Delsarte–Yudin and Cohn–Woo three-point bounds for 38 particles on the sphere S⁶ with the Yukawa repulsion exp(−1.2r)/r

N = 38 classical particles lie on the unit sphere in ℝ⁷, and r is the chord between two. The energy E sums exp(−1.2r)/r over all 703 pairs, and E₀ is its minimum.

Bounds are rounded outwards (lower ones down, upper ones up). The percentages that pairs and triples leave or close come from the printed bounds, and shares of the slack are rounded so that they add up.

Write exp(−1.2r)/r as f(t), with t = x·y = 1 − r²/2. The zonal polynomials of S⁶ are P₁ = t, P₂ = (7t² − 1)/6, P₃ = (3t³ − t)/2, P₄ = (33t⁴ − 18t² + 1)/16, P₅ = (143t⁵ − 110t³ + 15t)/48, … By the addition theorem, each structure factor S_k = 1 + (1/19) Σ_pairs P_k(t) is a sum of squares. For h = Σ c_k P_k,
E = 722 c₀ − 19 h(1) + Σ_pairs (f − h) + 19 Σ_(k≥1) c_k S_k,
so E₀ ≥ 722 c₀ − 19 h(1) if h ≤ f and c₁, c₂, … ≥ 0.

Where should h touch f? The uniform moments are ⟨t^j⟩ = 0, 1/7, 0, 1/21, 0, … If S₁ to S_m vanished, a particle's 37 partners would have Σ t^j = 38⟨t^j⟩ − 1 = −1, 31/7, −1, 17/21, −1, … up to j = m. Rule m, the Gauss or Radau quadrature for these sums, puts w partners at each root t of a polynomial. As f's derivatives are nonnegative, its Hermite interpolant there is an h ≤ f. Each has c_k ≥ 0, and proves E₀ ≥ 19 Σ w f. The last column is the rule's own 1 + Σ w P_(m+1)(t), which no real configuration can make negative. All entries are calculated from the unrounded t and w.
m | polynomial | t (w) | f(t) | lower bound | S_(m+1)
1 | 37t + 1 | −1/37 (37) | 0.1250 | 87.8 | −5.1
2 | (t + 1)(21t − 2) | −1 (4.13), 2/21 (32.87) | 0.04536, 0.1480 | 95.96 | −4.7
3 | 35t² + 7t − 4 | −0.453 (14.67), 0.253 (22.33) | 0.07588, 0.1886 | 101.158 | −0.21
4 | (t + 1)(18t² + 3t − 2) | −1 (0.21), −0.427 (15.09), 0.260 (21.71) | 0.04536, 0.07796, 0.1910 | 101.298 | 1.8
At m = 5, 9t³ + 63t² + 11t − 7 has a root outside (−1, 1). Rule 4 has S₆ = 2.2, S₇ = 0.061, S₈ = 0.76, S₉ = 1.1, S₁₀ = 1.3, and nothing negative up to k = 18, so by duality those degrees add nothing.

For an explicit h of degree 4, round the nodes to −1, −0.4, −0.4, 0.3, 0.3 (doubled where h is tangent). Calculated unrounded and shown to 6 decimals, f's divided differences are
order 0: 0.045359, 0.080235, 0.080235, 0.204314, 0.204314
order 1: 0.058127, 0.086195, 0.177256, 0.353151
order 2: 0.04678, 0.130087, 0.251279
order 3: 0.064082, 0.173131
order 4: 0.083884
h = 0.045359 + 0.058127(t + 1) + 0.04678(t + 1)(t + 0.4) + 0.064082(t + 1)(t + 0.4)² + 0.083884(t + 1)(t + 0.4)²(t − 0.3)
= 0.128425 + 0.174401t + 0.19736t² + 0.189908t³ + 0.083884t⁴
= 0.160613 + 0.237704 P₁ + 0.208384 P₂ + 0.126605 P₃ + 0.040671 P₄.
Here f − h = (t + 1)(t + 0.4)²(t − 0.3)² f⁽⁵⁾(ξ)/120 ≥ 0, h(1) = 0.773977 and E₀ ≥ 101.25.

Could real particles follow rule 4? Call its shells A, B, C. The polynomials ℓ_a = Σ ℓ_ak P_k that are 1 on shell a and 0 on the others are 0.044 + 0.2308 P₁ + 1.1868 P₂, 0.2981 − 1.8784 P₁ − 2.1766 P₂, 0.6579 + 1.6477 P₁ + 0.9897 P₂. Sums of their products would be uniform averages, so a pair in shell c, at t, would carry 38 Σ ℓ_ak ℓ_bk P_k(t)/n_k − ℓ_a(1)δ_bc − ℓ_b(1)δ_ac triangles with the other sides a and b, where n_k = 1, 7, 27 counts harmonics. The table uses the unrounded t and ℓ, and takes each triangle on one of its sides.
ab on c | Gram determinant | count
AA on A | −4 | −1.156
AB on A | −2.036 | 2.972
AC on A | −0.547 | −2.607
BB on A | −0.729 | −9.11
BC on A | −0.028 | 21.223
CC on A | −0.271 | 3.09
BB on B | 0.298 | 3.02
BC on B | 0.663 | 11.192
CC on B | 0.624 | 10.22
CC on C | 0.832 | 13.573
The count is negative for AA on A, AC on A and BB on A. The count is positive, although a negative determinant forbids the triangle, for AB on A, BC on A and CC on A.

For three distinct particles x, y, z let u = x·y, v = x·z, p = y·z − uv and q = (1 − u²)(1 − v²). The zonal polynomials of the azimuths about x become Q₀ = 1, Q₁ = p, Q₂ = (6p² − q)/5, Q₃ = (8p³ − 3pq)/5, Q₄ = (80p⁴ − 48p²q + 3q²)/35, Q₅ = (24p⁵ − 20p³q + 3pq²)/7, … Averaged over triples, M_k[i, j] = 36⟨u^i v^j Q_k⟩ + ⟨u^(i+j) (1 − u²)^k⟩ is positive semidefinite, by the same addition theorem, and the Gram determinant requires q ≥ p². A semidefinite program adds this up to total degree D, and interval arithmetic verifies its bound.
D | moments | nearest shells t (w) with w > 0.06, uncertified | lower bound | seconds
8 | 40 | −0.82 (0.4), −0.42 (14.9), 0.26 (21.6) | 101.328 | 0.6
10 | 66 | −0.77 (0.7), −0.42 (13.9), −0.14 (1.1), 0.26 (21.2) | 101.351 | 1.9
12 | 101 | −0.84 (0.1), −0.53 (6.8), −0.33 (8.6), 0.09 (1.5), 0.27 (20) | 101.368 | 2.8
14 | 146 | −0.56 (4.8), −0.39 (8.8), −0.23 (2), 0.21 (7.8), 0.29 (13.6) | 101.375 | 12
16 | 203 | …, −0.41 (5.4), −0.3 (5.2), 0.18 (3.7), 0.27 (16.9), 0.36 (0.8) | 101.376 | 24

The best of 1000 numerical descents has, numerically, 10 kinds of site, with t from −0.641 to 0.462. Its verified energy gives 101.376 ≤ E₀ ≤ 101.607. Random positions average 119.15, so the correlation energy (the amount that the upper bound saves) is 17.54. Pairs alone leave 1.8% of the correlation energy. Triples close 9.7% of that at D = 8, 17.2% at D = 10, 22.7% at D = 12, 24.9% at D = 14 and 25.2% at D = 16, leaving 1.3%.

At D = 10 the gain over pairs (uncertified) falls to 83% without M₀, 18% without M₁, 41% without M₂ and 33% without M₃. It stays above 95% without any one of q ≥ p², M₄ and M₅. At D = 16, S₁ to S₆ are 0, 0.00020, 0, 0.010, 2.0, 1.8 in the relaxed optimum (where 0 means under 10⁻⁴) and 2.8×10⁻⁷, 0.0022, 0.029, 0.065, 2.0, 1.6 in the trial. On the trial, the certificate's slack comes from M₃ (35%), penalized triangles (21%), M₂ (15%), M₀ (13%), M₁ (10%), M₄ (6%) and smaller terms (under 1%). No pair's slack can exceed the gap, so interval bounds on it show that a ground state has every r ≥ 0.31.